A one-dimensional cluster ABC with contact forces

The real line holds one particle A of mass 9, one particle B of mass 9 and one particle C of mass 1. H = Σpᵢ²/2mᵢ + Σgᵢⱼδ(xᵢ − xⱼ) over three pairs (ħ = 1), where g(AB) = −2, g(AC) = −4 and g(BC) = −1. Is ABC stable, and where is the bottom E of its spectrum?

Decimal bounds, including those on the margin of stability, are rounded outwards (lower ones down, upper ones up). Percentages come from the printed bounds.

A pair of reduced mass μ has the cusp exp(−κ|x|), with κ = −μg: κ(AB) = 2 × 9/2 = 9, κ(AC) = 4 × 9/10 = 18/5 and κ(BC) = 1 × 9/10 = 9/10. So AB is bound at −½ × 9 × 2 = −9, AC is bound at −½ × 18/5 × 4 = −36/5 and BC is bound at −½ × 9/10 × 1 = −9/20.

Hall–Post: the internal kinetic energy is the sum of the pairs' relative ones with weights (mᵢ + mⱼ)/19, and each weight divides that pair's energy. That gives E ≥ −9/(18/19) − (36/5)/(10/19) − (9/20)/(10/19) = −4807/200 = −24.0350.

Barta: E is at least the least Hψ/ψ of any positive ψ. The product ψ of the three cusps cancels every δ, and decays in each gap at the rate a = Σκ of the pairs spanning it. With vᵢ = −∂ᵢ ln ψ/mᵢ, the three orderings up to reflection have
ordering | a | v | Hψ/ψ = −Σ½mv² | probability
ABC | 63/5, 9/2 | −7/5, 9/10, 9/2 | −441/50 − 729/200 − 81/8 = −2259/100 | 11/30
ACB | 63/5, 99/10 | −7/5, 27/10, 11/10 | −441/50 − 729/200 − 1089/200 = −1791/100 | 1/6
BAC | 99/10, 9/2 | −11/10, 3/5, 9/2 | −1089/200 − 81/50 − 81/8 = −1719/100 | 7/15
The least value, in ABC, proves E ≥ −2259/100 = −22.5900. The probabilities go as 1/Πa, and averaging gives E ≤ −1929/100 = −19.2900.

The v need not be a gradient. Squaring ∂ᵢ + mᵢvᵢ proves E ≥ −max Σ½mv² whenever the separation speeds of two neighbours, before and after their exchange, add up to at least −2g: 4 for AB, 8 for AC and 2 for BC. The optimum rounds to this, with v reversed and negated in mirror images.
ordering | v | Σ½mv²
ABC | −1.3, 0.84, 4.15 | 19.39145
ACB | −1.47, 2.51, 1.2 | 19.3541
BAC | −1.19, 0.67, 4.69 | 19.39055
In BAC, for instance, BA has 1.86 + 2.14 = 4 with ABC and AC has 4.02 + 3.98 = 8 with BCA. Hence E ≥ −19.39145.

For an upper bound, let the rate in a gap depend freely on the two groups that it separates: a = 12.5 for A–BC, 10.3 for B–AC and 4.5 for C–AB.
ordering | probability | v | Σ½mv² | contacts Σga
ABC | 0.3773 | −25/18, 8/9, 4.5 | 22.36 | −25 − 4.5 = −29.5
ACB | 0.1648 | −25/18, 2.2, 103/90 | 16.99 | −50 − 10.3 = −60.3
BAC | 0.4579 | −103/90, 29/45, 4.5 | 17.89 | −20.6 − 18 = −38.6
The unrounded entries give E ≤ −19.3153, and sums of 3, 8 and 24 such functions give −19.3264, −19.3454 and −19.3486 (0.34 s).

Against E ≤ −19.3486, relative gaps are 24% for Hall–Post, 17% for Barta and 0.19% for the unrounded v, whose bound is −19.3853 (7 ms). Uncertified, the optimum's multipliers (and the trial state) give probability 0.441 (0.450) to BAC, 0.404 (0.389) to ABC and 0.155 (0.161) to ACB, while ⟨δ⟩ is 9.45 (9.45) for AB, 4.13 (4.11) for AC and 3.35 (3.35) for BC.

Thresholds are −9 for C + AB, −36/5 for B + AC and −9/20 for A + BC. So ABC is stable, by at least 10.3486 and at most 10.3853, against C + AB.